²⁷Al in the d5/2–s1/2–d3/2 shell model with a contact force, spin 1/2

²⁷Al is modelled as five protons and six neutrons outside an inert ¹⁶O core, in the finite basis of the orbits 0d5/2, 1s1/2 and 0d3/2 at ε = 0, 0.9 and 5.1 MeV. They interact only through the contact force −C b³ δ(r₁ − r₂), for oscillator orbitals of length b, with C = 80 MeV for pairs of isospin 0 and 50 MeV for isospin 1. Bound E, the lowest of the 5,639 levels with spin I = 1/2.

Bounds are rounded outwards (lower ones down, upper ones up). Gaps come from the printed numbers, and each set of other percentages is rounded to sum to 100%, counting any unlisted rest.

Diagonal elements of the interaction V, in MeV:
d5/2–d5/2, J = 0…5: −2.50, −2.17, −0.57, −1.22, −0.24, −1.90
d5/2–s1/2, J = 2, 3: −0.63, −1.59 (T = 0) and −0.60, 0 (T = 1)
d5/2–d3/2, J = 1…4: −4.80, −1.90, −0.99, −1.90 (T = 0) and 0, −0.29, 0, −0.95 (T = 1)
s1/2–s1/2, J = 0, 1: −2.03, −3.25
s1/2–d3/2, J = 1, 2: −1.59, −0.95 (T = 0) and 0, −0.40 (T = 1)
d3/2–d3/2, J = 0…3: −1.67, −1.60, −0.33, −1.60
Between J = 0 pairs in d5/2, s1/2, d3/2, V ≈ [−2.50, −0.86, −2.04; −0.86, −2.03, −0.70; −2.04, −0.70, −1.67].

Average over all determinants of protons (d5/2)⁵, neutrons (d5/2)⁶. Pair counts times means of the unrounded V, isospin 0 then 1, are 17.5·(−1.714) + 37.5·(−0.500) for d5/2–d5/2. With Σε = 0, this centroid, taken without regard to spin, is −48.75.

H is the sum over 55 pairs of V + (ε₁ + ε₂)/10, whose lowest eigenvalues, with their (J, T), are at least −7.061 (1, 0), −4.311 (0, 1), −2.804 (3, 0) and −2.496 (2, 0). So E ≥ 55·(−7.061) ≥ −388.36. By Sasaki's bound one pair state holds at most (11 − 1)/2 = 5 pairs, so filling the multiplets gives E ≥ 15·(−7.061) + 15·(−4.311) + 25·(−2.804) ≥ −240.68.

Minimizing ⟨H⟩ over two-body density matrices that obey necessary conditions gives a lower bound. Coupled to good angular momentum, the matrix has 63 entries, with ⟨I²⟩ = 3/4 and ⟨T²⟩ ≥ 3/4. D, Q and G require ⟨O†O⟩ ≥ 0 for O = aa, a†a† and a†a, and T1 and T2 require ⟨O†O + OO†⟩ ≥ 0 for a†a†a† and a†a†a, in blocks labelled by the rank and isospin of O. Where a row's optimum clearly violates a block not yet imposed, one is named.
conditions | blocks, largest size | E ≥ | gap | violated eigenvalue | time
D | 10, 5 | −189.26 | 2203% | G(2, 0): −3.0 | 40 ms
DQ | 20, 5 | −188.04 | 2183% | G(2, 0): −2.6 | 50 ms
DG | 22, 8 | −66.65 | 193% | Q(3, 0): −0.063 | 80 ms
DQG | 32, 8 | −66.52 | 191% | T2(5/2, 1/2): −0.24 | 0.1 s
+T1 | 45, 22 | −64.25 | 154% | T2(5/2, 1/2): −0.11 | 0.2 s
+T2 | 60, 66 | −60.87 | 99% | – | 1 s
From above, diagonalization (80,115 states, 24 s) gives −54.85. So −60.87 ≤ E ≤ −54.85 MeV, with the lower bound from the +T2 row, whose own certificate isn't printed. Gaps to that upper bound are shares of 6.10 MeV, the trial state's gain below the centroid.

In the trial state, the DQG certificate's squares make up its gap of 11.67 MeV (G 79%, D 12%, Q 9%). Of its 12 G blocks, these matter most. Listed, from unrounded values, are the lowest eigenvalue at the DQ optimum, the MeV lost if the block is dropped, its squares' value in the trial state, and the main transitions in its leading square.
block | eigenvalue | loss | value | transitions
(1, 0) | −2.36 | 13 | 0.81 | 55% d3/2→d5/2, 21% d3/2→d3/2, 15% s1/2→s1/2
(1, 1) | −1.21 | 9.5 | 2.22 | 45% d3/2→d5/2, 23% d5/2→d5/2, 13% d5/2→d3/2
(2, 1) | −0.87 | 4.6 | 1.69 | 32% d3/2→d5/2, 22% d5/2→d5/2, 16% d3/2→s1/2
(3, 0) | −1.30 | 4.3 | 0.61 | 42% d3/2→d5/2, 32% d5/2→d5/2, 19% d3/2→d3/2
(2, 0) | −2.64 | 1.8 | 1.37 | 39% d3/2→s1/2, 27% d5/2→s1/2, 25% s1/2→d5/2
(3, 1) | −0.53 | 1.2 | 1.53 | 32% d5/2→d5/2, 24% d3/2→d5/2, 20% d5/2→s1/2
(0, 1) | −1.25 | 0.95 | 0.92 | 69% s1/2→s1/2, 19% d5/2→d5/2, 12% d3/2→d3/2
(4, 1) | −0.55 | 0.013 | 0.09 | 78% d3/2→d5/2, 18% d5/2→d5/2

The orbits' occupations (uncertified), and the number of pairs in the fullest J = 0 isotriplet:
optimum | d5/2 | s1/2 | d3/2 | pairs
DQ | 5.08 | 2.08 | 3.84 | 12.03
DQG | 6.60 | 2.37 | 2.03 | 1.85
+T1 | 7.02 | 2.19 | 1.79 | 2.04
+T2 | 7.06 | 2.48 | 1.46 | 2.02
diagonalization | 7.29 | 2.42 | 1.29 | 2.55

With ⟨H⟩ ≤ −54.85 added, the last rung proves that the lowest state has, on average, 4.56 to 10.67 nucleons in d5/2, 0.00 to 4.00 in s1/2 and 0.03 to 3.63 in d3/2. So d5/2 holds at least 0.33 fewer than the 11 of simple filling.